Enclosing the natural occupation numbers of tetracene

Tetracene, C₁₈H₁₂, has the SMILES c1ccc2cc3cc4ccccc4cc3cc2c1, whose order numbers its heavy atoms. It is held planar, with these (y, z) in Å and their images under y → −y and z → −z: C1 (−0.72, −4.89), C3 (1.41, −3.71), C4 (0.73, −2.45), C5 (1.41, −1.24), C6 (0.73, 0). Hydrogens lie on the outer bisectors, with C–H = 1.09 Å. Ĥ is the Coulomb Hamiltonian of 6 of its 18 valence π electrons (114 electrons in all are frozen) in 11 orbitals: π₇² π₈² π₉² of Hartree–Fock (RHF) in 6-31G, and the lowest 8 of the 9 virtual π combinations closest to the STO-3G space. Its rounded integrals define a finite-basis problem, not the continuum one. Energies are in mEh, with totals counted from E(RHF) = −688.392 Eh. The Fock levels are π₇ −313, π₈ −302 (14% each on C15 and C6), π₉ −233, π₁₀ 103, π₁₁ 186 (14% each on C15 and C6), π₁₂ 198, π₁₃ 278, π₁₄ 286, π₁₅ 327, π₁₆ 387 (12% each on C15 and C6) and π₁₇ 473. Percentages are uncertified weights of orbitals on atoms and, below, of vectors in excitations i → a of the RHF determinant (only the largest are listed).

ψ is the lowest of 2325 ¹Ag states (in D₂h), and n₁ ≥ … ≥ n₁₁ are the eigenvalues of its spin-summed one-electron density matrix. Given sharp floors L under its energy and β under the next level, bound them from the energies E and occupations of trial states φ: the normalized Møller–Plesset wavefunctions through a given order. Bounds are rounded outwards. Widths are taken from the printed bounds; other table entries, intermediate steps and diagnostics use unrounded values.

As an exception, sums of occupations come from their rounded bounds. The margin (±) from Weyl's inequality is rounded up.

The second ¹Ag level (33% π₉² → π₁₀²), rounded down, is β = 253. A verified Cholesky factorization of Ĥ − β plus a rank-one term proves that only ψ lies below it (this step needs the whole matrix, and is not timed below). A converged Temple bound gives L ≈ −39.851. By Eckart, the angle between φ and ψ has sin²θ ≤ (E − L)/(β − L). Half of any orbital's occupation is a probability, sin²α, and no measurement separates two states by more than their angle, so α moves by at most θ. By min–max this holds for each n_k.

Order 2 lies 0.63896 above L, so θ ≤ arcsin √(0.63896/292.851) ≈ 0.04673. Its n₄ = 0.0321 has α = 0.1270, so ψ's lies between 2 sin²(0.1270 − θ) and 2 sin²(0.1270 + θ), in [0.012, 0.060]. Its n₃ = 1.9583 has α = 1.4259, so ψ's lies between 2 sin²(1.4259 − θ) and 2 sin²(1.4259 + θ), in [1.927, 1.981]. Weyl's inequality with the trace distance gives only n₄ = 0.0321 ± 0.0935, which does not even prove it positive. The last column divides by the uncertified true n₄ = 0.0450.
φ | dimension | ms to find φ | E − L | θ ≤ | true θ (uncertified) | n₃ of φ | of ψ | n₄ of φ | of ψ | width/n₄
RHF | 1 | <0.1 | 39.9 | 0.378 | 0.24 | 2 | [1.727, 2] | 0 | [0, 0.273] | 6.1
order 1 | 91 | 3 | 3.76 | 0.114 | 0.082 | 1.9724 | [1.894, 2] | 0.0198 | [0, 0.090] | 2.0
order 2 | 1257 | 5 | 0.639 | 0.0468 | 0.037 | 1.9583 | [1.927, 1.981] | 0.0321 | [0.012, 0.060] | 1.1
order 3 | 2325 | 7 | 0.145 | 0.0223 | 0.019 | 1.9518 | [1.937, 1.965] | 0.0384 | [0.027, 0.052] | 0.56
order 4 | 2325 | 9 | 0.0367 | 0.0112 | 0.0096 | 1.9488 | [1.941, 1.956] | 0.0416 | [0.035, 0.049] | 0.31
order 6 | 2325 | 12 | 0.00271 | 0.00305 | 0.0027 | 1.9466 | [1.9445, 1.9486] | 0.0441 | [0.0422, 0.0459] | 0.082
order 8 | 2325 | 15 | 0.000215 | 0.000858 | 0.00075 | 1.9460 | [1.9454, 1.9466] | 0.0447 | [0.0442, 0.0453] | 0.024

With order 8's θ ≤ 0.000858:
occupation | φ's natural orbital | in φ | α | in ψ
n₁ | 100% π₇ | 1.97196 | 1.45212 | [1.97155, 1.97237]
n₂ | 100% π₈ | 1.96853 | 1.44503 | [1.96810, 1.96896]
n₃ | 100% π₉ | 1.94599 | 1.40571 | [1.9454, 1.9466]
n₄ | 100% π₁₀ | 0.04472 | 0.15009 | [0.0442, 0.0453]
n₅ | 98% π₁₁ | 0.02392 | 0.10958 | [0.02354, 0.02430]
n₆ | 97% π₁₂ | 0.02195 | 0.10494 | [0.02159, 0.02231]
n₇ | 100% π₁₄ | 0.00764 | 0.06185 | [0.00743, 0.00786]
n₈ | 100% π₁₃ | 0.00642 | 0.05668 | [0.00622, 0.00662]
n₉ | 97% π₁₅ | 0.00373 | 0.04318 | [0.00357, 0.00388]
n₁₀ | 98% π₁₆ | 0.00362 | 0.04253 | [0.00347, 0.00377]
n₁₁ | 100% π₁₇ | 0.00153 | 0.02765 | [0.00143, 0.00163]

The weak occupations, from n₄ on, add up to [0.1114, 0.1157], while 6 less the others gives [0.1120, 0.1150]. Between 0.02 and 1.98, a common rule for choosing active orbitals, lie n₁ to n₆, and provably no others. Lowering L by 0.1 would widen n₄ to [0.034, 0.057], by 1 to [0.016, 0.086] and by 10 to [0, 0.214].